Critical couplings of the finite-range well ln²(r), from Birman–Schwinger traces

In the continuum in three dimensions, H = −∇² − g v(r) (ħ = 1, mass ½), with v(r) = ln²(r) for r < 1 and v = 0 beyond. Bound states with ℓ = 0 appear at couplings g₁ < g₂ < …. Bound the first two from the sums Tₙ = Σⱼ gⱼ⁻ⁿ, then repeat for ℓ = 1 and for ℓ = 2.

Bounds are rounded outwards (lower ones down, upper ones up). Percentages come from the printed numbers.

At zero energy the radial function is f, with f″ + 2f′/r = −g v f and f(0) = 1. It joins 1/r at r = 1 when the Jost function D(g) = f(1) + f′(1) vanishes. In f = Σ(−g)ⁿfₙ, with f₀ = 1, the step from v fₙ to fₙ₊₁ turns r^p into r^(p+2)/((p + 2)(p + 3)). Logarithms follow by differentiating in p. With D = Σ(−g)ⁿdₙ, so that dₙ₊₁ = ∫₀¹ r v fₙ dr:

v f₀ = ln²(r)
f₁ = 19r²/108 − 5r² ln(r)/18 + r² ln²(r)/6
d₁ = 1/4 = 0.25
v f₁ = 19r² ln²(r)/108 − 5r² ln³(r)/18 + r² ln⁴(r)/6
f₂ = 98851r⁴/10800000 − 597r⁴ ln(r)/20000 + 2311r⁴ ln²(r)/54000 − 13r⁴ ln³(r)/450 + r⁴ ln⁴(r)/120
d₂ = 19/3456 + 5/768 + 1/256 = 55/3456 ≈ 0.01591435
d₃ ≈ 0.0004507667, d₄ ≈ 7.173408×10⁻⁶, d₅ ≈ 7.295127×10⁻⁸

Decimals are shown rounded, and later steps use unrounded values. D is the determinant Π(1 − g/gⱼ) of a positive kernel, so T₁ = d₁, T₂ = d₁T₁ − 2d₂, and so on by Newton's identities:

T₂ = 1/16 − 55/1728 = 53/1728 ≈ 0.03067130
T₃ = 53/6912 − 55/13824 + 1577323/1166400000 = 45941/9112500 ≈ 0.005041536
T₄ ≈ 0.001260384 − 0.0004881138 + 0.0001126917 − 0.00002869363 ≈ 0.0008562683
T₅ ≈ 0.0001462313

Positivity means Tₙ^(−1/n) < g₁ < Tₙ₋₁/Tₙ. By Bonferroni's inequalities, the first zero of D cut off at order n is a lower bound for odd n and an upper one for even n. A validated node count gives 5.848150 < g₁ < 5.848151, and brackets give each printed bound's relative error, from the middle of that interval.

n | Tₙ^(−1/n) | Tₙ₋₁/Tₙ | zero at order n
1 | 4.00 (32%) | none | 4.00 (32%)
2 | 5.70 (2.5%) | 8.16 (40%) | none
3 | 5.831 (0.29%) | 6.09 (4.1%) | 5.776 (1.2%)
4 | 5.8458 (0.040%) | 5.888 (0.68%) | 5.8528 (0.080%)
5 | 5.84779 (0.0062%) | 5.8556 (0.13%) | 5.84795 (0.0034%)

Four traces also define a 2×2 Ritz problem, (T₁ − gT₂)(T₃ − gT₄) = (T₂ − gT₃)², or g² − 70.27507g + 377.9458 = 0. Its roots G₁ ≈ 5.8681 and G₂ ≈ 64.407 give g₁ ≤ 5.869, 1.9 times closer than T₃/T₄, and g₂ ≤ 64.5. Taking G₂⁻⁴ ≈ 5.81×10⁻⁸ out of T₄ raises that trace's bound from 5.845848 to g₁ ≥ 5.845947, which removes 4.3% of its error. Taking G₁⁻² ≈ 0.029041 out of T₂ gives g₂ ≥ 24.7, which is 16% below the node count's g₂ ≈ 29.569.

For ℓ = 1, the divisor is (p + 2)(p + 5) and D = f(1) + f′(1)/3:
v f₀ = ln²(r)
f₁ = 39r²/500 − 7r² ln(r)/50 + r² ln²(r)/10
d₁ = 1/12 ≈ 0.08333333
d₂ = 43/16000, d₃ ≈ 0.00004681691, d₄ ≈ 5.122553×10⁻⁷
T₂ = 1/144 − 43/8000 = 113/72000 ≈ 0.001569444
T₃ = 113/864000 − 43/192000 + 36711359/261382464000 = 96547/2042050500 ≈ 0.00004727944
T₄ ≈ 3.939953×10⁻⁶ − 4.217882×10⁻⁶ + 3.901409×10⁻⁶ − 2.049021×10⁻⁶ ≈ 1.574459×10⁻⁶
Then g² − 241.8627g + 6266.079 = 0, so 28.23 ≤ g₁ ≤ 29.6 and, from T₃, 49.2 ≤ g₂ ≤ 213.

For ℓ = 2, the divisor is (p + 2)(p + 7) and D = f(1) + f′(1)/5:
v f₀ = ln²(r)
f₁ = 67r²/1372 − 9r² ln(r)/98 + r² ln²(r)/14
d₁ = 1/20 = 0.05
d₂ = 47/43904, d₃ ≈ 0.00001330290, d₄ ≈ 1.094573×10⁻⁷
T₂ = 1/400 − 47/21952 = 197/548800 ≈ 0.0003589650
T₃ = 197/10976000 − 47/878080 + 6207767/155549237760 ≈ 4.331071×10⁻⁶
T₄ ≈ 2.1655353×10⁻⁷ − 3.8427833×10⁻⁷ + 6.6514491×10⁻⁷ − 4.3782935×10⁻⁷ ≈ 5.959076×10⁻⁸
Then g² − 541.1811g + 33309.33 = 0, so 64.0 ≤ g₁ ≤ 70.9 and, from T₃, 87 ≤ g₂ ≤ 471.

In these two cases node counts give g₁ ≈ 28.475 and 65.677, and g₂ ≈ 67.384 and 119.60, so g₂/g₁ goes from 5.06 to 2.37 and 1.82. Bargmann's 1/T₁ now falls short of g₁ by 58% and 70%, and T₂^(−1/2) by 11% and 20%. These intervals don't order the second ℓ = 0 level and the first ℓ = 2 level, which the node count puts at g ≈ 29.569 and 65.677.